Barta's bound for the XY model on a tetrakis hexahedron

For 14 spins 1/2, H = Σ (−SᵢˣSⱼˣ − SᵢʸSⱼʸ) over 36 bonds: the path 1–2–…–14, 1–4, 1–6, 1–7, 2–4, 2–7, 2–12, 2–13, 3–10, 3–12, 4–6, 4–10, 5–9, 5–10, 6–8, 6–9, 7–13, 7–14, 8–14, 9–11, 9–14, 10–12, 11–14, 12–14. Bound the lowest energy E with total Sᶻ = 0, and the step from E to the lowest energy with Sᶻ = 1.

Bounds are rounded outwards (lower ones down, upper ones up) unless marked “about”, and the stars' minima are rounded down. Errors and the step's range come from the printed bounds.

Every exchange element is −1/2, though the graph has odd loops, so E ≥ min Hψ/ψ for any ψ > 0 on the 3432 configurations with 7 spins down. If a counts antiparallel bonds, ψ = 1 has Hψ/ψ = −0.5a. As a is at most 24 and averages 36×2×7×7/(14×13) = 252/13, −12 ≤ E ≤ −9.692.

Take ψ = tᵃ with t = 1.09. Exchanging an antiparallel bond's spins adds −½t^(the change in a) to the diagonal energy. The worst configuration at each a:
a | configurations | down spins of the worst | Hψ/ψ
24 | 136 | {2,4,5,7,8,11,12} | −½(6 + 18t⁻²) ≥ −10.576
22 | 768 | {2,3,5,6,7,9,11} | −½(t² + 14 + 7t⁻²) ≥ −10.540
20 | 1212 | {2,3,4,6,7,8,11} | −½(12t² + 8t⁻²) ≥ −10.496
18 | 768 | {2,3,5…9} | −½(2t⁴ + 9t² + 4 + 3t⁻²) ≥ −10.021
16 | 360 | {2…8} | −½(6t⁴ + 6t² + 2 + 2t⁻²) ≥ −9.641
14 | 144 | {1…6,9} | −½(8t⁴ + 3t² + 2 + t⁻²) ≥ −8.850
12 | 44 | {1,2,3,4,6,7,8} | −½(4t⁶ + 8t⁴) ≥ −9.001
So E ≥ −10.576. Raising t worsens the row a = 20, and lowering it a = 24. Numerically, those values of a hold 37% and 8.9% of the true state's weight.

For comparison, a star of d bonds with Sᶻ = m has its lowest level at −Δ/4 − ½√((d+1)²/4 + (Δ² − 1)m²) if |m| ≤ (d − 1)/2, where Δ = 0 is the zz coupling. Its polarized states, at Δd/4, lie higher. H is half the sum of the stars of 4 and 6 bonds around every site, with the minima −½√(2.5² − 1×0.5²) and −½√(3.5² − 1×0.5²), so E ≥ ½(−6×1.225 − 8×1.733) = −10.607.

The eigenvector certifies −10.03228 ≤ E ≤ −10.03227. Barta's and Rayleigh's bounds, each optimized, with parameters counted after symmetry and errors relative to that upper end:
  tᵃ (1 parameter): −10.523 (4.9%) and −10.005 (0.27%)
  a factor per bond (2 parameters): −10.478 (4.4%) and −10.012 (0.20%)
  + pairs at distance 2 (5 parameters): −10.135 (1.0%) and −10.03180 (0.0047%)
  + all pairs (5 parameters): −10.135 (1.0%) and −10.03180 (0.0047%)
Rayleigh's best t is about 1.115, and at its unrounded value Barta's bound is about −10.7.

With 6 spins down, such functions give [−9.962, −9.83103]. So by them alone the step lies between −9.962 + 10.0318 = 0.0698 and −9.83103 + 10.135 = 0.30397. That sector's eigenvector certifies [−9.83145, −9.83144], and the two eigenvectors narrow the difference to [0.20082, 0.20084].